Weighted cluster bounds for the ionic t–V model on the cubic lattice of columnar dimers at n = 1/2

Spinless fermions move on an infinite three-dimensional lattice with sites A, B, C and D in each cell. Each cell's bonds, with the far end's cell offset in brackets, are of three types:
  α (dimers): A–B, C–D, with t = 1, V = 2
  β (between dimers): A–C, B–D, C–A(1,0,0), D–B(1,0,0), C–A(0,1,0), D–B(0,1,0), C–A(1,1,0), D–B(1,1,0), with t = 0.7, V = 1.4
  γ (between dimers): B–A(0,0,1), D–C(0,0,1), with t = 0.7, V = 1.4
Each site has six bonds.

  H = Σ_bonds [−t T_ij + V q_i q_j] + Σ_sites ε q_i,

with T_ij = c†_i c_j + h.c. and q_i = n_i − ½. Here ε = −0.5 on A and D; ε = 0.5 on B and C. There are n = 1/2 fermions per site, or 2 per cell, and e is the ground-state energy per site. How well do clusters of 2 to 14 sites bound e from below?

Bounds are rounded outwards (lower ones down, upper ones up), and levels are rounded down unless marked “about”. Unless stated otherwise, gaps and percentages come from the printed numbers.

Single bonds. Sharing each site's terms equally among its bonds writes H as a sum of two-site operators h.
  α, 2 per cell (1 = A, 2 = B): h = −T_12 + 2 q_1 q_2 − (1/12) q_1 + (1/12) q_2. With N = 0 to 2 fermions the lowest levels are 0.5, −0.5 − (1/12)√145 ≥ −1.5035 and 0.5.
  β, 8 per cell (1 = A, 2 = C): h = −0.7 T_12 + 1.4 q_1 q_2 − (1/12) q_1 + (1/12) q_2. The levels are 0.35, −0.35 − (1/60)√1789 ≥ −1.0550 and 0.35.
  γ, 2 per cell (1 = B, 2 = A): h = −0.7 T_12 + 1.4 q_1 q_2 + (1/12) q_1 − (1/12) q_2. The levels are 0.35, −0.35 − (1/60)√1789 ≥ −1.0550 and 0.35.
The minima add, so e ≥ [2 × (−1.5035) + 8 × (−1.055) + 2 × (−1.055)]/4 ≥ −3.3893.

Upper bounds come from trial states. Uncorrelated sites, filled at random so as to minimize just the on-site terms, have energy −1.375. A Hartree–Fock state with about equal densities on equivalent sites gives e ≤ −1.5647. Separate rods holding 13/18 of the bonds, in matrix-product states of bond dimension 20, give e ≤ −1.5085. A gap is the distance from a lower bound to −1.5647, relative to the energy −1.375 + 1.5647 = 0.1897 gained over the uncorrelated sites.

Anderson's clusters. Averaging a ground state over the lattice's symmetries keeps its energy and gives equivalent terms equal means. The equivalent sites are A ~ D and B ~ C. So if a cluster operator h has the same total coefficient, for each type of term, as one cell of H − μ Σ q_i, then 4e = ⟨h⟩, which is at least the lowest level λ of h over all sectors of particle number. Each bound has its own best μ, and a cluster's means refer to a mixture of the lowest states of h with the right density. Several clusters (I, II, …) may share h, and then their λ add. In equal sharing, each of them counts once for every symmetric copy that it has per cell. The table gives the lower bound on e when each total is shared equally, and when the shares are optimized. Sites are named by position, so B100 is site B of cell (1,0,0).
row | sites | shape | bonds | largest sector | equal weights | optimized | gap | seconds
(a) | A000 B000 C000; A000 B000 A001 | path; path | 1α 1β; 1α 1γ | 3 | −2.7579 | −2.7090 | 603% | 0.1
(b) | A000 B000 D000 A001 | star | 1α 1β 1γ | 6 | −2.2822 | −2.2818 | 378% | <0.1
(c) | A000 B000 C000 D000 A001 | 4-ring, one dangling site | 2α 2β 1γ | 10 | −2.2501 | −2.2155 | 343% | <0.1
(d) | B000 C000 D000 C001 B010 | star | 1α 2β 1γ | 10 | −1.8064 | −1.8063 | 127% | <0.1
(e) | A000 B000 C000 D000 A001 C001 | two 4-rings | 2α 3β 2γ | 20 | −2.2038 | −2.1885 | 329% | 0.1
(f) | B000 C000 D000 C001 B010 B100 | star | 1α 3β 1γ | 20 | −1.6767 | −1.6767 | 59% | <0.1
(g) | A000 B000 C000 D000 C001 A010 B010 | two 4-rings, one dangling site | 3α 4β 1γ | 35 | −1.9151 | −1.7585 | 102% | 0.2
(h) | B000 C000 D000 C001 B010 B100 B110 | star | 1α 4β 1γ | 35 | −1.6190 | −1.6189 | 29% | <0.1
(i) | A000 B000 C000 D000 A001 B001 C001 D001 | three 4-rings | 4α 4β 2γ | 70 | −2.2001 | −2.1851 | 327% | 0.1
(j) | A000 B000 C000 D000 C001 B010 B100 B110 | 4-ring, four dangling sites | 2α 5β 1γ | 70 | −1.7094 | −1.6064 | 22% | 0.3
(k) | C000 D000 C001 A010 B010 C010 D010 A110 B110 | six 4-rings, one dangling site | 4α 8β 1γ | 126 | −1.8222 | −1.7200 | 82% | 0.4
(l) | A000 B000 C000 D000 C001 B010 B100 A110 B110 | two 4-rings, three dangling sites | 3α 6β 1γ | 126 | −1.7593 | −1.6006 | 19% | 0.5
(m) | C000 D000 C001 A010 B010 C010 D010 A011 A110 B110 | seven 4-rings | 4α 9β 2γ | 252 | −1.7841 | −1.7103 | 77% | 1
(n) | A000 B000 C000 D000 C001 A010 B010 A100 B100 B110 | three 4-rings, two dangling sites | 4α 7β 1γ | 252 | −1.7803 | −1.5956 | 16% | 0.6
(o) | C000 D000 C001 A010 B010 C010 D010 A011 C011 A110 B110 A111 | eleven 4-rings | 4α 12β 4γ | 924 | −1.7366 | −1.6971 | 70% | 1
(p) | C001 D001 C011 D011 C101 D101 B110 A111 B111 C111 D111 A112 | four 4-rings, two dangling sites | 5α 8β 2γ | 924 | −1.7542 | −1.5835 | 9.9% | 0.9
(q) | C000 D000 C001 A010 B010 C010 D010 A100 B100 C100 D100 A110 B110 A111 | twelve 4-rings | 6α 15β 2γ | 3432 | −1.7566 | −1.6256 | 32% | 13
(r) | C001 D001 A011 C011 D011 A101 C101 D101 B110 A111 B111 C111 D111 A112 | six 4-rings, two dangling sites | 5α 12β 2γ | 3432 | −1.7469 | −1.5825 | 9.4% | 17
With equal weights (e), (g), (i), (j), (k), (l), (m), (n), (o), (p), (q) and (r) each lose to some smaller cluster. Optimized, (j) with 8 sites beats every equal-weight row. At equal size, optimized (d) beats (c), (f) beats (e), (h) beats (g), (j) beats (i), (l) beats (k), (n) beats (m), (p) beats (o) and (r) beats (q) despite having fewer bonds.

Number the sites as listed, from 1. Row (a) has bonds α 12, β 13 in I and α 12, γ 23 in II. Its optimized weights, at μ = 0.73, round to
  h on I = −1.6 T_12 − 5.6 T_13 + 3.2 q_1 q_2 + 11.2 q_1 q_3 − 2.74 q_1 − 0.25 q_2 − 0.89 q_3.
  h on II = −0.4 T_12 − 1.4 T_23 + 0.8 q_1 q_2 + 2.8 q_2 q_3 + 0.06 q_1 + 0.22 q_3 + 0.68 q_2.
With 0, 1, 2, … fermions the lowest levels are about 5.54, −8.670, −8.668, 1.66 on I; 0.42, −2.166, −2.168, 1.38 on II. The proved minima give e ≥ [−8.6696 − 2.1683]/4 ≥ −2.7095. A separate certificate, not shown, has less rounded coefficients, and its own minima over all particle numbers give −2.7090.

Row (c) has bonds α 12 34, β 13 24, γ 25. Its optimized weights, at μ = −1.61, round to
  h = −1.12 T_12 − 0.88 T_34 − 0.87 T_13 − 4.73 T_24 − 1.4 T_25 + 4.29 q_1 q_2 − 0.29 q_3 q_4 − 0.01 q_1 q_3 + 11.21 q_2 q_4 + 2.8 q_2 q_5 + 0.57 q_1 + 1.23 q_4 + 0.42 q_5 + 3.69 q_2 + 0.53 q_3.
The levels are about 1.28, −8.59, −8.861, −8.862, −7.89, 7.72. The proved minimum gives e ≥ −8.8619/4 ≥ −2.2155.

Row (d) has bonds α 23, β 13 35, γ 34. Its optimized weights, at μ = 2.15, round to
  h = −2 T_23 − 5.6(T_13 + T_35)/2 − 1.4 T_34 + 4 q_2 q_3 + 11.2(q_1 q_3 + q_3 q_5)/2 + 2.8 q_3 q_4 − 5.3 q_3 − 2.06(q_1 + q_5)/2 − 0.73 q_2 − 0.51 q_4.
The levels are about 8.80, −7.225, −6.72, −6.59, −7.224, 0.20. The proved minimum gives e ≥ −7.2255/4 ≥ −1.8064. A separate certificate with less rounded coefficients gives −1.8063.

Row (l) has bonds α 12 34 89, β 13 24 38 46 47 49, γ 45. In its certificate, at μ = 2.94, h is the sum over rows of the coefficient times the average of the operators.
operators | equal share | mean at equal shares (uncertified) | optimized coefficient, rounded
T_ij on α bonds, total −2:
  T_12, T_89 | 2/3 | 0.38 | −0.36
  T_34 | 1/3 | 0.09 | −1.64
T_ij on β bonds, total −5.6:
  T_13, T_38 | 1/3 | 0.44 | −0.24
  T_24, T_49 | 1/3 | 0.23 | −2.43
  T_46, T_47 | 1/3 | 0.27 | −2.93
q_i q_j on α bonds, total 4:
  q_1 q_2, q_8 q_9 | 2/3 | −0.20 | −1.52
  q_3 q_4 | 1/3 | −0.14 | 5.52
q_i q_j on β bonds, total 11.2:
  q_1 q_3, q_3 q_8 | 1/3 | −0.20 | 1.62
  q_2 q_4, q_4 q_9 | 1/3 | −0.17 | 8.17
  q_4 q_6, q_4 q_7 | 1/3 | −0.19 | 1.41
q_i on A and D, total −6.88:
  q_1, q_8 | 2/3 | 0.39 | 0.02
  q_4 | 1/3 | 0.32 | −6.9
q_i on B and C, total −4.88:
  q_2, q_9 | 1/3 | −0.38 | −1.89
  q_3 | 1/6 | −0.36 | −1.25
  q_5 | 1/6 | −0.35 | −1.15
  q_6, q_7 | 1/3 | −0.36 | −0.59
The terms that leave no choice add −1.4 T_45 + 2.8 q_4 q_5.
The levels are about 10.38, −6.31, −6.403, −6.403, −6.399, −6.367, −6.399, −6.399, −6.397, −1.38. The proved minimum gives e ≥ −6.4032/4 = −1.6008. A separate certificate with less rounded coefficients gives −1.6006. Equal weights let ⟨T_12⟩ exceed ⟨T_34⟩ by 0.29, and the optimum brings both to about 0.26.

Reweighting (l) gains 0.1587, or 82% of its gap at equal weights. By the unrounded bounds of separate runs, reweighting only q_i q_j gives 39% of that gain, only T_ij gives 27% and only q_i gives 7%. Reweighting all but q_i q_j gives 70%, all but T_ij gives 47% and all but q_i gives 62%.

The gap 0.0359 of (l) splits among the terms of H by the difference of their uncertified means:
term | coefficient per site | mean in the bound | in the best trial state | part of the gap
T_ij on α bonds | −0.5 | 0.2597 | 0.2194 | 0.0202
T_ij on β bonds | −1.4 | 0.1912 | 0.1398 | 0.0720
T_ij on γ bonds | −0.35 | 0.2057 | 0.1421 | 0.0223
q_i q_j on α bonds | 1 | −0.2110 | −0.2233 | −0.0123
q_i q_j on β bonds | 2.8 | −0.2048 | −0.2161 | −0.0316
q_i q_j on γ bonds | 0.7 | −0.2069 | −0.2163 | −0.0066
q_i on A and D | −0.25 | 0.4034 | 0.4596 | −0.0141
q_i on B and C | 0.25 | −0.4034 | −0.4596 | −0.0141
These approximate parts add up to 0.0358.

Result: −1.5825 ≤ e ≤ −1.5647, a gap of 9.4%. The lower bound comes from row (r), by a separate certificate that is not shown.